38 spin-polarized electrons in a three-dimensional parabolic dot

N = 38 spin-polarized electrons have H = Σ½(pᵢ² + rᵢ²) + ΣV(rᵢⱼ) on ℝ³, in oscillator units, with V = 10/r for each of 703 pair distances r. This is Hooke's atom with ω = 1/100 in atomic units. E is the ground-state energy.

Bounds are rounded outwards (lower ones down, upper ones up), and the constants in the tangent and Onsager bounds in the safe direction. Gaps come from the printed numbers.

Filling shells gives 1 × 1.5 + 3 × 2.5 + 6 × 3.5 + 10 × 4.5 + 15 × 5.5 + 3 × 6.5 = 177 for V = 0, of which 175.5 is internal. Keeping fractions x of the internal kinetic energy and y of the trap leaves 175.5√(xy).

Tangent: convexity in r² gives 1/r ≥ 3/(2 × 7.3) − r²/(2 × 7.3³). Over 703 pairs that uses 38 × 10/7.3³ ≤ 0.976822 of the trap, so E ≥ 1.5 + 175.5√0.023178 + 10545/7.3, at least 1472.73.

Pairs: give them 0.8 of the kinetic energy and 0.99 of the trap, as 1.6p²/38 + 0.99r²/76 + 10/r each. Its levels are certified to be at least 2.1063 in odd states. So E ≥ 1.5 + 175.5√(0.2 × 0.01) + 703 × 2.1063 ≥ 1490.07. Giving them everything, as Hall and Post do, yields 1490.94, which is better.

Onsager: centre a countercharge 38 on the centre of mass, ρ = 0, filling a ball of radius 7.3. Its potential is at least 57(1 − ρ²/159.87)/7.3, and its self-energy is 866.4/7.3. Spreading each electron in a ball of radius 7.3/∛38 costs at most 0.9∛38/7.3. As field energy is positive, ΣV + 0.976822 × ½Σρᵢ² ≥ 10 × (178.0273 − 15.7507) up to rounding, so E ≥ 1.5 + 175.5√0.023178 + 1622.7660, at least 1650.98.

From above, average the C(21, 3) determinants of least quanta at internal frequency Ω. By relative quanta q, with 1/r in units of √(Ω/2π):
q | pairs | ⟨1/r⟩ | product
1 | 53985/256 | 4/3 | 281.172
3 | 16735/64 | 1 | 261.484
5 | 21651/128 | 5/6 | 140.957
7 | 3663/64 | 35/48 | 41.733
9 | 1089/256 | 21/32 | 2.792
The sum is 728.138, so the energy is 1.5 + 87.75(Ω + 1/Ω) + 2904.850√Ω, and Ω = 0.15 gives E ≤ 1724.71.

Relative to the shift 1724.71 − 177, the gaps are 16% for the tangent, 15% for pairs and 4.8% for Onsager, so 1650.98 ≤ E ≤ 1724.71.

For other N:
N | free | tangent point | tangent bound | radius | Onsager | Ω | upper
19 | 70.5 | 5.85 | 455.53 | 5.85 | 494.46 | 0.19 | 526.51
37 | 170.5 | 7.25 | 1408.24 | 7.25 | 1576.71 | 0.15 | 1647.96
39 | 183.5 | 7.4 | 1538.80 | 7.35 | 1726.27 | 0.15 | 1802.84
76 | 444 | 9.2 | 4716.78 | 9.2 | 5405.56 | 0.12 | 5575.58